Which excitation classes a density-matrix bound needs: the pyrylium ion (C₅H₅O⁺) with C3–H3 at 2.2 Å, (8e, 8o)

The model geometry is planar C2v, with these bond lengths in Å: C1–C2, C1–C5 1.39; C2–C3, C4–C5 1.38; C3–O, C4–O 1.31; C1–H1 1.08; C2–H2, C5–H5 1.08; C3–H3, C4–H4 1.08. Angles: C5–C1–C2 119°, C3–C2–C1 118°, H2–C2–C1 122°, H3–C3–C2 124°. From there C3–H3 is set to 2.2 Å, the pieces moving rigidly. H is the Coulomb Hamiltonian of 8 electrons in the 8 natural orbitals of a ¹A′ CASSCF/6-31G solution, with 17 inner orbitals (17 a′) kept full. This finite model is defined by its integrals in double precision, and its lower bounds say nothing about the continuum.

Orbitals (Cs labels; main atomic weights):
1 (a″): π(C–O, C–C); O 2p 47%, C4 2p 20%, C3 2p 12%
2 (a″): π(C1–C2, C1–C5); C2/C5 2p 37%, C1 2p 34%
3 (a″): π(C2–C3, C4–C5); C3 2p 30%, C2 2p 25%, C4 2p 24%
4 (a′): σ(C3–H3); H3 1s 43%, C3 2p 40%
5 (a′): σ*(C3–H3); H3 1s 56%, C3 2p 28%
6 (a″): π*(C–C, C–O); C3 2p 45%, C5 2p 24%, C2 2p 16%
7 (a″): π*(C1–C2, C4–O); C4 2p 39%, C1 2p 28%, C2 2p 16%
8 (a″): π*(C–C); C1/C5 2p 50%, C2 2p 19%, C4 2p 15%

The determinant Φ with occupations |22220000⟩ lies at −266.5110 hartree. E is H's lowest singlet eigenvalue, in millihartree (mEh) from there, and −E will be called the correlation energy. If operators are sorted by whether each index is filled or empty in Φ, which classes tighten the lower bound?

Energy bounds are rounded outwards (lower ones down, upper ones up). The gaps and percentages that follow come from the printed numbers.

⟨H⟩ is linear in the one- and two-electron density matrices (the moments), so its minimum under conditions that every state obeys is a lower bound, here certified in interval arithmetic. The minimizing moments are called the optimum. With annihilators a, occupations n = a†a and their total N, ⟨B†B⟩ ≥ 0 for any linear combination B of monomials aa (D), a†a† (Q) or a†a (G). For aaa (T1) or a†aa (T2), the three-electron terms cancel in ⟨B†B + BB†⟩ ≥ 0. The moments are spin-invariant, and obey the sum rules ⟨X(N − 8)⟩ = ⟨XS_z⟩ = 0 for X = 1 or a†a.

Full CI (924 ¹A′ functions) gives a state Ψ with the leading weights |22220000⟩ 0.762, |22202000⟩ 0.132, |22020200⟩ 0.013, |21120110⟩ 0.011, |22111100⟩ 0.0086, |20220020⟩ 0.0084 and occupations 1.964, 1.928, 1.901, 1.694, 0.305, 0.091, 0.079, 0.037. Ψ proves E ≤ −160.407 and is numerically exact, so a lower bound's gap to that is its own slack. DQG gives E ≥ −182.8 in 0.3 s, a gap of 22.393 mEh, or 14% of the correlation energy.

Write o for an annihilator on the filled orbitals 1, 2, 3 and 4, and v for one on the empty 5, 6, 7 and 8. The column Φ has ⟨B†B⟩, or ⟨B†B + BB†⟩, in Φ for a monomial B on distinct spin orbitals. Moments are uncertified. Barring one class of monomials from the B of DQG gives:
class | monomials | Φ | E ≥ without it | factor on the gap
oo (D) | C(8,2) = 28 | 1 | −190.9 | ×1.36
ov (D) | 8×8 = 64 | 0 | −189.2 | ×1.29
vv (D) | C(8,2) = 28 | 0 | −191.2 | ×1.38
o†o† (Q) | C(8,2) = 28 | 0 | −191.4 | ×1.38
o†v† (Q) | 8×8 = 64 | 0 | −189.6 | ×1.30
v†v† (Q) | C(8,2) = 28 | 1 | −191.0 | ×1.37
o†o (G) | 8×8 = 64 | 0 | −631 | ×21.0
o†v (G) | 8×8 = 64 | 0 | −456 | ×13.2
v†o (G) | 8×8 = 64 | 1 | −412 | ×11.2
v†v (G) | 8×8 = 64 | 0 | −631 | ×21.0

Without vv, the optimum violates D, for example on orbitals 4 [σ(C3–H3)], 5 [σ*(C3–H3)] and 8 [π*(C–C)]. Take B₁ = a₈↓a₈↑ and B₂ = a₅↓a₄↑.
rounded mean of | Ψ | optimum
B₁†B₁ = n₈↑n₈↓ | 0.005 | 0.008
B₂†B₂ = n₄↑n₅↓ | 0.003 | 0.006
B₁†B₂ = a†₈↑a†₈↓a₅↓a₄↑ | 0.000 | −0.024
In the last column the cross term's size exceeds the Cauchy–Schwarz limit √(0.008×0.006) = 0.007. For B = B₁ + B₂, ⟨B†B⟩ = 0.008 + 0.006 − 2×0.024 = −0.034, against 0.008 in Ψ.

Without o†o†, the optimum violates Q, for example on orbitals 2 [π(C1–C2, C1–C5)], 4 [σ(C3–H3)] and 5 [σ*(C3–H3)]. Take B₁ = a†₂↑a†₂↓ and B₂ = a†₄↑a†₅↓.
rounded mean of | Ψ | optimum
B₁†B₁ = (1−n₂↑)(1−n₂↓) = 1 − n₂↑ − n₂↓ + n₂↑n₂↓ | 0.020 | 0.025
B₂†B₂ = (1−n₄↑)(1−n₅↓) = 1 − n₄↑ − n₅↓ + n₄↑n₅↓ | 0.003 | 0.005
B₁†B₂ = a₂↓a₂↑a†₄↑a†₅↓ = a†₄↑a†₅↓a₂↓a₂↑ | 0.000 | 0.025
In the last column the cross term's size exceeds the Cauchy–Schwarz limit √(0.025×0.005) = 0.011. For B = B₁ − B₂, ⟨B†B⟩ = 0.025 + 0.005 − 2×0.025 = −0.020, against 0.023 in Ψ.

Without o†o, the optimum violates G, for example on orbitals 2 [π(C1–C2, C1–C5)], 4 [σ(C3–H3)] and 7 [π*(C1–C2, C4–O)]. Take B₁ = a†₄↑a₂↓ and B₂ = a†₄↑a₇↓.
rounded mean of | Ψ | optimum
B₁†B₁ = n₂↓(1−n₄↑) = n₂↓ − n₂↓n₄↑ | 0.147 | 0.159
B₂†B₂ = (1−n₄↑)n₇↓ = n₇↓ − n₄↑n₇↓ | 0.006 | 0.005
B₁†B₂ = (1 − n₄↑)a†₂↓a₇↓ | 0.000 | 0.272
In the last column the cross term's size exceeds the Cauchy–Schwarz limit √(0.159×0.005) = 0.028. For B = B₁ − B₂, ⟨B†B⟩ = 0.159 + 0.005 − 2×0.272 = −0.380, against 0.153 in Ψ.

Now add one three-index class to DQG. An eigenvalue is the least value of a condition's mean square over B with coefficients of norm 1, here at the DQG optimum (– if above −10⁻⁵).
class | monomials | Φ | eigenvalue | E ≥ | gap closed
ooo (T1) | C(8,3) = 56 | 1 | – | −182.8 | 0%
oov (T1) | C(8,2)×8 = 224 | 0 | −0.012 | −179.12 | 16%
ovv (T1) | 8×C(8,2) = 224 | 0 | −0.015 | −178.73 | 18%
vvv (T1) | C(8,3) = 56 | 1 | – | −182.8 | 0%
o†oo (T2) | 8×C(8,2) = 224 | 0 | −0.0046 | −182.6 | 0.9%
o†ov (T2) | 8×8×8 = 512 | 0 | −0.017 | −178.55 | 19%
o†vv (T2) | 8×C(8,2) = 224 | 1 | – | −182.8 | 0%
v†oo (T2) | 8×C(8,2) = 224 | 1 | – | −182.8 | 0%
v†ov (T2) | 8×8×8 = 512 | 0 | −0.018 | −178.45 | 19%
v†vv (T2) | 8×C(8,2) = 224 | 0 | −0.0053 | −182.6 | 0.9%

Within v†ov, the DQG optimum violates T2, for example on orbitals 3 [π(C2–C3, C4–C5)], 4 [σ(C3–H3)], 5 [σ*(C3–H3)] and 6 [π*(C–C, C–O)]. Take B₁ = a†₅↓a₅↑a₃↓ and B₂ = a†₆↓a₅↑a₄↓ (braces are anticommutators).
rounded mean of | Ψ | DQG
{B₁†, B₁} = n₃↓n₅↑(1−n₅↓) + (1−n₃↓)(1−n₅↑)n₅↓ = n₅↓ + n₃↓n₅↑ − n₃↓n₅↓ − n₅↑n₅↓ | 0.0064 | 0.0083
{B₂†, B₂} = n₄↓n₅↑(1−n₆↓) + (1−n₄↓)(1−n₅↑)n₆↓ | 0.0009 | −0.0010
{B₁†, B₂} = −[n₅↑ + (1−n₅↑)]a†₃↓a†₆↓a₅↓a₄↓ = −a†₃↓a†₆↓a₅↓a₄↓ | 0.0009 | 0.0054
The last column's −0.0010 for B₂ is already impossible, and the cross term makes it worse. For B = B₁ − 2B₂, ⟨B†B + BB†⟩ = 0.0083 − 4×0.0010 − 4×0.0054 = −0.0173, against 0.0064 in Ψ. Alone, this 2×2 block gains next to nothing.

Two classes in the same B also bring their cross terms. The best six of the 21 pairs within T1 or T2:
pair | their separate shares | E ≥ | gap closed
oov with ovv | 16% and 18% | −174.35 | 38%
o†ov with v†ov | 19% and 19% | −175.01 | 35%
o†vv with v†ov | 0% and 19% | −175.35 | 33%
oov with vvv | 16% and 0% | −175.50 | 33%
ooo with ovv | 0% and 18% | −175.58 | 32%
o†ov with v†vv | 19% and 0.9% | −175.92 | 31%

Across oov and ovv, the DQG optimum violates T1, for example on orbitals 1 [π(C–O, C–C)], 4 [σ(C3–H3)], 5 [σ*(C3–H3)], 7 [π*(C1–C2, C4–O)] and 8 [π*(C–C)]. Take B₁ = a₈↑a₇↑a₁↑, B₂ = a₅↑a₄↑a₁↑ and B₃ = a₇↑a₅↑a₄↑.
rounded mean of | Ψ | DQG
{B₁†, B₁} = n₁↑n₇↑n₈↑ + (1−n₁↑)(1−n₇↑)(1−n₈↑) = 1 − n₁↑ − n₇↑ − n₈↑ + n₁↑n₇↑ + n₁↑n₈↑ + n₇↑n₈↑ | 0.0060 | 0.0063
{B₂†, B₂} = n₁↑n₄↑n₅↑ + (1−n₁↑)(1−n₄↑)(1−n₅↑) | 0.0028 | 0.0052
{B₃†, B₃} = n₄↑n₅↑n₇↑ + (1−n₄↑)(1−n₅↑)(1−n₇↑) | 0.0032 | 0.0014
{B₁†, B₂} = [n₁↑ + (1−n₁↑)]a†₇↑a†₈↑a₅↑a₄↑ = a†₇↑a†₈↑a₅↑a₄↑ | 0.0000 | −0.0021
{B₁†, B₃} = −[n₇↑ + (1−n₇↑)]a†₁↑a†₈↑a₅↑a₄↑ = −a†₁↑a†₈↑a₅↑a₄↑ | 0.0001 | 0.0026
{B₂†, B₃} = [n₄↑n₅↑ − (1−n₄↑)(1−n₅↑)]a†₁↑a₇↑ = −(1 − n₄↑ − n₅↑)a†₁↑a₇↑ | 0.0000 | 0.0015
For B = B₁ + B₂ − 2B₃, the last column gives ⟨B†B + BB†⟩ = 0.0063 + 0.0052 + 4×0.0014 − 2×0.0021 − 4×0.0026 − 4×0.0015 = −0.0035, against 0.0212 in Ψ. Alone, this 3×3 block gains next to nothing.

Across o†ov and v†ov, the DQG optimum violates T2, for example on orbitals 3 [π(C2–C3, C4–C5)], 4 [σ(C3–H3)], 5 [σ*(C3–H3)] and 6 [π*(C–C, C–O)]. Take B₁ = a†₆↓a₅↑a₄↑ and B₂ = a†₃↓a₅↑a₄↑.
rounded mean of | Ψ | DQG
{B₁†, B₁} = n₄↑n₅↑(1−n₆↓) + (1−n₄↑)(1−n₅↑)n₆↓ = n₆↓ + n₄↑n₅↑ − n₄↑n₆↓ − n₅↑n₆↓ | 0.0006 | 0.0009
{B₂†, B₂} = (1−n₃↓)n₄↑n₅↑ + n₃↓(1−n₄↑)(1−n₅↑) | 0.0007 | −0.0007
{B₁†, B₂} = −[n₄↑n₅↑ − (1−n₄↑)(1−n₅↑)]a†₃↓a₆↓ = (1 − n₄↑ − n₅↑)a†₃↓a₆↓ | 0.0000 | 0.0023
The last column's −0.0007 for B₂ is already impossible, and the cross term makes it worse. For B = B₁ − B₂, ⟨B†B + BB†⟩ = 0.0009 − 0.0007 − 2×0.0023 = −0.0044, against 0.0013 in Ψ. Alone, this 2×2 block gains next to nothing.

From the best pair, classes are added according to the eigenvalue that they expose at the last optimum.
added | eigenvalue | spin-adapted operators | E ≥ | gap over −E | DQG gap closed | seconds
oov, ovv | −0.016 | 176 | −174.35 | 8.7% | 38% | 0.5
ooo | −0.0098 | 200 | −169.63 | 5.7% | 59% | 0.9
vvv | −0.0041 | 224 | −167.75 | 4.6% | 67% | 0.9
o†ov | −0.0020 | 416 | −167.61 | 4.5% | 68% | 1.2
v†oo | −0.0037 | 504 | −167.05 | 4.1% | 70% | 1.5
v†vv | −0.0047 | 592 | −165.79 | 3.4% | 76% | 1.9
v†ov | −0.0021 | 784 | −164.37 | 2.5% | 82% | 3.8
o†oo | −0.0013 | 872 | −162.91 | 1.6% | 89% | 5.5
o†vv | −0.00067 | 960 | −161.619 | 0.76% | 95% | 6.6

With 18% of the operators, oov and ovv bring 40% of what all of T1 and T2 bring.